# Decoupling the two spins with squares of Cholesky vectors: 8 electrons in 5 orbitals of thiazyl fluoride

Thiazyl fluoride (FNS, SMILES N#SF). It lies in the xy plane. Bond lengths in Å: N–S 1.42. We keep 8 electrons in 5 localized RHF/cc-pVDZ orbitals, and freeze the other 24. Filled in the mean field: 1 = sp(N), 2 = pz(F), 3 = πz(N–S), 4 = π(N–S). Empty: 5 = πz*(N–S). The exchange integrals (pq|pq) listed below are rounded up, to keep the repulsion positive.

H = Σ h_pq E_pq + ½ Σ (pq|rs) (E_pq E_rs − δ_qr E_ps), where E_pq = a†_p↑ a_q↑ + a†_p↓ a_q↓. It is defined by these rounded integrals, in units of 10 millihartree, with h_pq = h_qp and (pq|rs) = (qp|rs) = (rs|pq). Any others are zero.
h11 = −365, h22 = −280, h33 = −311, h44 = −343, h55 = −311, h23 = 2, h25 = 6, h35 = −44
(11|11) = 77, (11|22) = 19, (11|33) = 40, (11|44) = 54, (11|55) = 54, (22|22) = 86, (22|33) = 25, (22|44) = 23, (22|55) = 24, (33|33) = 46, (33|44) = 43, (33|55) = 45, (44|44) = 57, (44|55) = 49, (55|55) = 53
(12|12) = 1, (13|13) = 3, (14|14) = 7, (15|15) = 8, (23|23) = 1, (25|25) = 2, (34|34) = 2, (35|35) = 13, (45|45) = 2
(11|23) = −2, (11|25) = −3, (11|35) = 17, (22|14) = 1, (22|23) = 1, (22|25) = 8, (22|35) = −3, (33|23) = −1, (33|25) = −2, (33|35) = 1, (44|14) = −1, (44|23) = −2, (44|25) = −3, (44|35) = 10, (55|23) = −1, (55|25) = −3, (55|35) = 10
(12|15) = −1, (13|15) = 4, (15|45) = −1, (23|35) = −1, (25|35) = −1, (34|45) = 1

Proved bounds are rounded outwards, and the gaps between them come from the printed numbers. Means, estimates and other approximate numbers below are rounded one at a time, so a list of them can miss its exact total in the last digit, and one that shows as zero may just be small. The bounds and gains that are used to compare choices come from unrounded coefficients, so a proof with rounded ones can differ from them. Choices that are combined are tuned again together, so their gains do not simply add.

The aim is to bound the lowest energy E of 8 electrons from below. Every level has a state with four electrons of each spin. One spin then has 5 states, against 25 for both together. So the plan is to pay for the repulsion between opposite spins with squares, and to solve what is left for each spin exactly.

## A trial state

H is small enough to diagonalize numerically, so we use the ground state and its energy to choose a short trial state, allowing up to seven configurations and 26 determinants in all. For an upper bound, mix these configurations, where |2↑↓22⟩ means a†_1↑ a†_1↓ a†_2↑ a†_3↓ a†_4↑ a†_4↓ a†_5↑ a†_5↓ acting on the vacuum, and so on:
φ1 = |22220⟩
φ2 = |22022⟩
φ3 = |02222⟩
φ4 = |2↑↓22⟩ − |2↓↑22⟩
φ5 = |22↑2↓⟩ − |22↓2↑⟩
The determinant |22220⟩ has the energy −2·365 − 2·280 − 2·311 − 2·343 + 77 + 86 + 46 + 57 + 4·19 + 4·40 + 4·54 + 4·25 + 4·23 + 4·43 − 2·1 − 2·3 − 2·7 − 2·1 − 2·2 = −1544. By the Slater–Condon rules, the lower triangle of ⟨φi|H + 1544|φj⟩ is
φ1: 0
φ2: 13, 71
φ3: 8, 3, 92
φ4: 2, −12, 0, 178
φ5: 0, 18, −8, 0, 88
Take ψ = 50 φ1 − 9 φ2 − 4 φ3 − φ4 + φ5. Then ⟨ψ|H + 1544|ψ⟩ = −7871 and ⟨ψ|ψ⟩ = 2601, so E ≤ −1544 − 7871/2601 ≤ −1547.02.

## The repulsion between the spins

For one spin, let δn1 be the occupation of orbital 1 less its value in φ1, let T12 = a†_1 a_2 + a†_2 a_1, and so on, and let X_pq be δn_p for p = q and T_pq for p < q. Then
H = −674 + H↑ + H↓ + C, with C = Σ (pq|rs) X_pq↑ X_rs↓.
Here H↑ has all the terms that act only on up electrons, along with the mean field of the down electrons in φ1, and likewise H↓. Eliminate δn5, since the δn add up to zero, and factorize C by Cholesky's method, each time taking the largest remaining diagonal element among the T that excite φ1. With the vectors rounded, and their weights lowered to keep the rest positive,
C = 12.9 L1↑ L1↓ + 7.9 L2↑ L2↓ + 1.9 L3↑ L3↓ + 1.8 L4↑ L4↓ + C′
L1 = T35 + 0.54 δn1 − δn2 − 0.69 δn3 − 0.08 T23 − 0.08 T25
L2 = T15 − 0.13 T12 + 0.5 T13 − 0.13 T45
L3 = T25 + 0.29 δn1 + 5.2 δn2 + 0.15 δn3 − 0.04 T23 + 0.02 T35
L4 = T45 − 0.07 T12 + 0.28 T13 + 0.01 T15 + 0.54 T34
Exact elimination shows that the matrix of C′ is positive too, so C′ is a sum of more such terms.

## The plain squares

The square (L↑ + L↓)² shows that L↑ L↓ ≥ −½ L↑² − ½ L↓². Using this for every term cancels the repulsion within each spin too, and leaves each spin the one-electron operator
F = −447.5 − 33 δn1 − 19 δn2 − 35.5 δn3 − 23 δn4 − 6 δn5 + T14 − 5.5 T23 + 4.5 T25 − 2 T35
Its lowest eigenvalue, rounded down and checked in exact arithmetic, gives Onsager's bound, E ≥ −674 − 2·449.33 = −1572.66, which is about 25.64 below the upper bound. In φ1, each T_ia from a filled to an empty orbital has ⟨T_ia²⟩ = 1, so these squares have the mean Σ (ia|ia) = 8 + 2 + 13 + 2 = 25.

## Squares that nearly vanish

Let A be the anti-Hermitian partner of L, with a†_i a_a − a†_a a_i in place of each such T_ia, and no other terms. Then L + A annihilates φ1. For any w > 0 and any y,
w |L↑ + y A↑ + L↓/4w|² = ½ L↑ L↓ + w |L↑ + y A↑|² + L↓²/16w,
where |B|² = B†B, and the same square with the spins exchanged pays for the other half. The plain square has w = ¼ and y = 0. With y near 1, a larger w lowers φ1 less, but lowers the state that L excites more. Suppose that L has the weight K, and that the state excited by its first T lies Δ above φ1 in F. If nothing else mattered, the best values would be w = √(Δ² + K²)/4K and y = Δ/√(Δ² + K²), and would raise the bound by K + Δ − √(Δ² + K²).

That estimate takes each vector alone, and ignores all other states and terms. The last column is what each really adds to those above it, with every w and y tuned (computed, not proved).

| vector | K | Δ | estimated w | estimated gain | computed gain |
| --- | --- | --- | --- | --- | --- |
| L1 | 12.9 | 29.5 | 0.6 | 10.20 | 7.53 |
| L2 | 7.9 | 27 | 0.9 | 6.77 | 2.57 |
| L3 | 1.9 | 13 | 1.7 | 1.76 | 6.21 |
| L4 | 1.8 | 17 | 2.4 | 1.70 | 0.34 |

Treat L1, L2, L3 and L4, and keep the plain squares for the rest. Each spin is then left with the matrix F − Σ K (w |L + y A|² + L²/16w − ½ L²). Rounding can spoil the best w and y, so for a proof we tune them three times, with different safety margins, and keep the best rounded set.
Tuning gives (w, y) = (0.28, 0.67) for L1, (w, y) = (0.75, 0.66) for L2, (w, y) = (0.27, 1.91) for L3 and (w, y) = (0.74, 0.76) for L4. With one spin's occupations written in a row, the diagonal elements of its matrix are then about
11110: −440.9, 11101: −434.3, 11011: −425.4, 10111: −438.5, 01111: −434.3
Its lowest eigenvector has a weight of about 0.64 on the mean field, and its lowest eigenvalue is at least −441.03. So E ≥ −674 − 2·441.03 = −1556.06.

The lower bound is at most 9.04 below the upper bound. Evaluating each nonnegative part in ψ shows where that slack lies.

| part | slack |
| --- | --- |
| the squares for L1 | 3.12 |
| the squares for L2 | 1.75 |
| the squares for L3 | 1.70 |
| the squares for L4 | 0.46 |
| the plain squares for the rest of C | 0.82 |
| each spin's matrix, above its lowest eigenvalue | 1.18 |
| rounding of the total and of the rows above | 0.01 |

## Recentring

Each spin can now move away from the mean field without paying for the repulsion between the two spins' displacements. To make it pay, measure each X from a new centre x. Then
C = Σ (pq|rs) [(X↑ − x)_pq (X↓ − x)_rs + x_pq (X↑ + X↓ − x)_rs].
Treat the first term as before, with the same A, and give each spin its own linear term and half of the constant. The best centres are the means of the X in the lowest state, or mixture of states, that results.

In the present eigenvector, the largest means are about 0.36 for δn5, −0.85 for T25 and 0.43 for T35. A numerical search leads to the centres −0.02 for δn1, −0.04 for δn2, −0.06 for δn3, −0.01 for δn4, 0.13 for δn5, 0.02 for T14, 0.1 for T23, −0.05 for T25 and −0.01 for T35.
Tuning gives (w, y) = (0.44, 0.84) for L1, (w, y) = (0.65, 0.94) for L2, (w, y) = (0.34, 1.06) for L3 and (w, y) = (1.06, 0.99) for L4. With one spin's occupations written in a row, the diagonal elements of its matrix are then about
11110: −438.6, 11101: −437.0, 11011: −432.7, 10111: −430.5, 01111: −437.8
Its lowest eigenvector has a weight of about 1.00 on the mean field, and its lowest eigenvalue is at least −438.66. So E ≥ −674 − 2·438.66 = −1551.32.

The lower bound is at most 4.30 below the upper bound. Evaluating each nonnegative part in ψ shows where that slack lies.

| part | slack |
| --- | --- |
| the squares for L1 | 1.05 |
| the squares for L2 | 0.72 |
| the squares for L3 | 0.99 |
| the squares for L4 | 0.25 |
| the plain squares for the rest of C | 0.91 |
| each spin's matrix, above its lowest eigenvalue | 0.36 |
| rounding of the total and of the rows above | 0.02 |

## Result

So −1551.32 ≤ E ≤ −1547.02 is proved for this Hamiltonian. The window is 4.30 wide (about 43 millihartree), against the 3.02 by which the upper bound lies below the mean-field determinant. Diagonalizing in floating point gives E ≈ −1547.10, which isn't part of the proof.

# The same method for 6 electrons in 6 orbitals of the cation CB(C)[CH+]Cl with its C1–B–C4–Cl dihedral at 120°

The cation C₃H₇BCl⁺ (SMILES CB(C)[CH+]Cl, with its heavy atoms numbered from the left), turned about its B–C4 bond so that the dihedral C1–B–C4–Cl is 120° (from 94°). Bond lengths in Å: B–C4 1.52; C4–Cl 1.63. We keep 6 electrons in 6 localized RHF/6-31G* orbitals, and freeze the other 40. Filled in the mean field: 1 = σ(B–C4), 2 = π(C4–Cl), 3 = p(Cl). Empty: 4 = π*(C4–Cl), 5 = p(B), 6 = σ*(B–C4). The exchange integrals (pq|pq) listed below are rounded up, to keep the repulsion positive.

H = Σ h_pq E_pq + ½ Σ (pq|rs) (E_pq E_rs − δ_qr E_ps), where E_pq = a†_p↑ a_q↑ + a†_p↓ a_q↓. It is defined by these rounded integrals, in units of 5 millihartree, with h_pq = h_qp and (pq|rs) = (qp|rs) = (rs|pq). Any others are zero.
h11 = −557, h22 = −535, h33 = −530, h44 = −471, h55 = −306, h66 = −314, h12 = 2, h13 = 12, h14 = 1, h15 = 4, h16 = 42, h24 = 5, h25 = 6, h35 = 3, h36 = 3, h45 = −10, h46 = 1, h56 = 6
(11|11) = 144, (11|22) = 56, (11|33) = 50, (11|44) = 99, (11|55) = 82, (11|66) = 120, (22|22) = 97, (22|33) = 91, (22|44) = 71, (22|55) = 39, (22|66) = 51, (33|33) = 108, (33|44) = 62, (33|55) = 36, (33|66) = 46, (44|44) = 108, (44|55) = 56, (44|66) = 86, (55|55) = 98, (55|66) = 88, (66|66) = 114
(12|12) = 2, (13|13) = 1, (14|14) = 9, (15|15) = 5, (16|16) = 25, (23|23) = 6, (24|24) = 15, (25|25) = 1, (26|26) = 1, (34|34) = 1, (35|35) = 1, (36|36) = 1, (45|45) = 1, (46|46) = 5, (56|56) = 8
(11|13) = 3, (11|16) = −13, (11|24) = 18, (11|25) = 1, (11|35) = 1, (11|36) = 3, (11|45) = −1, (11|46) = −1, (22|13) = −2, (22|15) = −1, (22|16) = −8, (22|24) = −12, (22|25) = −3, (22|35) = −1, (22|36) = −2, (22|56) = −1, (33|13) = −2, (33|15) = −1, (33|16) = −6, (33|24) = −14, (33|25) = −2, (33|35) = −2, (33|36) = −4, (33|45) = 1, (33|56) = −2, (44|14) = 1, (44|16) = −21, (44|24) = 16, (44|25) = −1, (44|36) = 1, (44|45) = −2, (44|46) = −1, (55|13) = 2, (55|16) = 14, (55|24) = 8, (55|25) = 2, (55|35) = 1, (55|36) = 3, (55|45) = −1, (55|46) = −1, (66|13) = 3, (66|16) = −2, (66|24) = 15, (66|25) = 1, (66|35) = 1, (66|36) = 3, (66|45) = −1, (66|46) = −1
(12|14) = 3, (12|15) = 1, (12|26) = −1, (12|46) = −2, (12|56) = 1, (13|16) = 1, (14|15) = 1, (14|26) = −2, (14|46) = −6, (14|56) = 1, (15|56) = 5, (16|24) = −5, (16|25) = 1, (16|36) = 1, (23|34) = −2, (24|25) = 1, (24|35) = 1, (24|36) = 2, (24|45) = −1, (26|46) = 1

The aim is to bound the lowest energy E of 6 electrons from below. Every level has a state with three electrons of each spin. One spin then has 20 states, against 400 for both together.

## A trial state

H is small enough to diagonalize numerically, so we use the ground state and its energy to choose a short trial state, allowing up to seven configurations and 26 determinants in all. For an upper bound, mix these configurations, where |↑↓2↑0↓⟩ means a†_1↑ a†_2↓ a†_3↑ a†_3↓ a†_4↑ a†_6↓ acting on the vacuum, and so on:
φ1 = |222000⟩
φ2 = |022002⟩
φ3 = |202200⟩
φ4 = |022200⟩
φ5 = |↑↑2↓0↓⟩ − 2|↑↓2↑0↓⟩ + |↑↓2↓0↑⟩ + |↓↑2↑0↓⟩ − 2|↓↑2↓0↑⟩ + |↓↓2↑0↑⟩
φ6 = |2↑2↓00⟩ − |2↓2↑00⟩
φ7 = |022020⟩
The determinant |222000⟩ has the energy −2·557 − 2·535 − 2·530 + 144 + 97 + 108 + 4·56 + 4·50 + 4·91 − 2·2 − 2·1 − 2·6 = −2125. By the Slater–Condon rules, the lower triangle of ⟨φi|H + 2125|φj⟩ is
φ1: 0
φ2: 25, 422
φ3: 15, 0, 191
φ4: 9, 5, 2, 218
φ5: −30, −18, −18, 12, 3378
φ6: 0, 0, 56, −6, −66, 158
φ7: 5, 8, 0, 1, 0, 0, 334
Take ψ = 100 φ1 − 6 φ2 − 8 φ3 − 4 φ4 + φ5 + 3 φ6 − φ7. Then ⟨ψ|H + 2125|ψ⟩ = −34222 and ⟨ψ|ψ⟩ = 10147, so E ≤ −2125 − 34222/10147 ≤ −2128.37.

## The repulsion between the spins

For one spin, let δn1 be the occupation of orbital 1 less its value in φ1, let T12 = a†_1 a_2 + a†_2 a_1, and so on, and let X_pq be δn_p for p = q and T_pq for p < q. Then
H = −743 + H↑ + H↓ + C, with C = Σ (pq|rs) X_pq↑ X_rs↓.
Eliminate δn6, since the δn add up to zero, and factorize C by Cholesky's method, each time taking the largest remaining diagonal element among the T that excite φ1. Stop at a limit of seven vectors. With the vectors rounded, and their weights lowered to keep the rest positive,
C = 24.8 L1↑ L1↓ + 13.9 L2↑ L2↓ + 8.9 L3↑ L3↓ + 4.8 L4↑ L4↓ + 0.9 L5↑ L5↓ + 0.9 L6↑ L6↓ + 0.8 L7↑ L7↓ + C′
L1 = T16 − 0.44 δn1 − 0.24 δn2 − 0.16 δn3 − 0.76 δn4 + 0.64 δn5 + 0.04 T13 − 0.2 T24 + 0.04 T25 + 0.04 T36
L2 = T24 + 0.06 δn1 − 2.01 δn2 − 2.13 δn3 − 0.2 δn4 − 0.27 δn5 + 0.01 T13 + 0.09 T25 + 0.07 T35 + 0.16 T36 − 0.07 T45
L3 = T14 + 0.11 δn4 + 0.33 T12 + 0.11 T15 − 0.22 T26 − 0.67 T46 + 0.11 T56
L4 = T15 − 0.2 δn2 − 0.2 δn3 − 0.02 δn4 + 0.14 T12 + 0.04 T26 + 0.13 T46 + T56
L5 = T34 − 2 T23
L6 = T35 − 0.06 δn1 − 0.05 δn2 − δn3 − 0.86 δn4 + 0.28 δn5 − 0.01 T13 + 0.03 T24 − 0.09 T25 − 0.17 T36 + 0.07 T45
L7 = T25 + 0.42 δn1 − 1.49 δn2 − 0.31 δn3 − 1.27 δn4 + 0.86 δn5 − 0.06 T13 + 0.01 T16 − 0.06 T24 − 0.01 T35 − 0.3 T36 + 0.11 T45
Exact elimination shows that the matrix of C′ is positive too, so C′ is a sum of more such terms.

## The plain squares

The square (L↑ + L↓)² shows that L↑ L↓ ≥ −½ L↑² − ½ L↓². Using this for every term cancels the repulsion within each spin too, and leaves each spin the one-electron operator
F = −720.5 − 150 δn1 − 108 δn2 − 91 δn3 − 76.5 δn4 − 49 δn5 + 43 δn6 + 2 T12 + 9 T13 + 0.5 T14 − 3.5 T16 − 14 T24 − 1.5 T25 − 0.5 T35 − 3 T36 − 9.5 T45
Its lowest eigenvalue, rounded down and checked in exact arithmetic, gives Onsager's bound, E ≥ −743 − 2·726.34 = −2195.68, which is about 67.31 below the upper bound. In φ1, each T_ia from a filled to an empty orbital has ⟨T_ia²⟩ = 1, so these squares have the mean Σ (ia|ia) = 9 + 5 + 25 + 15 + 1 + 1 + 1 + 1 + 1 = 59.

## Squares that nearly vanish

The last column is what each really adds to those above it, with every w and y tuned (computed, not proved).

| vector | K | Δ | estimated w | estimated gain | computed gain |
| --- | --- | --- | --- | --- | --- |
| L1 | 24.8 | 193 | 2.0 | 23.21 | 21.38 |
| L2 | 13.9 | 31.5 | 0.6 | 10.97 | 13.71 |
| L3 | 8.9 | 73.5 | 2.1 | 8.36 | 3.22 |
| L4 | 4.8 | 101 | 5.3 | 4.69 | 3.39 |
| L5 | 0.9 | 14.5 | 4.0 | 0.87 | 1.78 |
| L6 | 0.9 | 42 | 11.7 | 0.89 | 0.64 |
| L7 | 0.8 | 59 | 18.4 | 0.79 | 0.75 |

Treat L1, L2, L3, L4, L5 and L7, and keep the plain squares for the rest.
Tuning gives (w, y) = (0.56, 0.99) for L1, (w, y) = (0.29, 1.09) for L2, (w, y) = (0.43, 0.87) for L3, (w, y) = (0.75, 0.96) for L4, (w, y) = (0.34, 1.69) for L5 and (w, y) = (0.56, 1.29) for L7. With one spin's occupations written in a row, the lowest diagonal elements of its matrix are then about
111000: −700.7, 110100: −698.2, 101100: −694.6, 011100: −657.9, 110010: −666.3, 101010: −656.9, 011010: −633.4, 100110: −661.0
Its lowest eigenvector has a weight of about 0.50 on the mean field, and its lowest eigenvalue is at least −704.23. So E ≥ −743 − 2·704.23 = −2151.46.

The lower bound is at most 23.09 below the upper bound.

| part | slack |
| --- | --- |
| the squares for L1 | 3.03 |
| the squares for L2 | 5.32 |
| the squares for L3 | 2.19 |
| the squares for L4 | 0.77 |
| the squares for L5 | 0.64 |
| the squares for L7 | 0.29 |
| the plain squares for the rest of C | 3.10 |
| each spin's matrix, above its lowest eigenvalue | 7.76 |
| rounding of the total and of the rows above | −0.01 |

## Recentring

Each spin can now move away from the mean field without paying for the repulsion between the two spins' displacements. To make it pay, measure each X from a new centre x.

In the present eigenvector, the largest means are about 0.46 for δn4, 0.78 for T24 and 0.56 for T34. With every vector treated, and the centres tuned to suit, going back to the plain square would lose about 0.63 for L6 (computed, not proved). So treat the same vectors as before. For that choice, a numerical search leads to the centres −0.02 for δn1, −0.03 for δn2, −0.08 for δn3, 0.11 for δn4, 0.02 for δn5, −0.05 for T12, −0.08 for T13, −0.04 for T14, −0.01 for T15, 0.01 for T16, −0.09 for T23, −0.03 for T24, −0.13 for T34, −0.05 for T35, 0.02 for T36, 0.08 for T45 and −0.01 for T46.
Tuning gives (w, y) = (0.9, 0.97) for L1, (w, y) = (0.43, 0.87) for L2, (w, y) = (0.77, 0.96) for L3, (w, y) = (1.15, 1) for L4, (w, y) = (0.33, 0.72) for L5 and (w, y) = (0.68, 0.96) for L7. With one spin's occupations written in a row, the lowest diagonal elements of its matrix are then about
111000: −698.4, 110100: −688.3, 101100: −692.8, 011100: −673.1, 110010: −661.8, 101010: −658.1, 011010: −654.8, 100110: −655.7
Its lowest eigenvector has a weight of about 0.40 on the mean field, and its lowest eigenvalue is at least −698.59. So E ≥ −743 − 2·698.59 = −2140.18.

The lower bound is at most 11.81 below the upper bound.

| part | slack |
| --- | --- |
| the squares for L1 | 1.27 |
| the squares for L2 | 3.72 |
| the squares for L3 | 1.00 |
| the squares for L4 | 0.50 |
| the squares for L5 | 0.47 |
| the squares for L7 | 0.18 |
| the plain squares for the rest of C | 3.55 |
| each spin's matrix, above its lowest eigenvalue | 1.12 |

## Result

So −2140.18 ≤ E ≤ −2128.37 is proved for this Hamiltonian. The window is 11.81 wide (about 59 millihartree), against the 3.37 by which the upper bound lies below the mean-field determinant. Diagonalizing in floating point gives E ≈ −2128.64, which isn't part of the proof.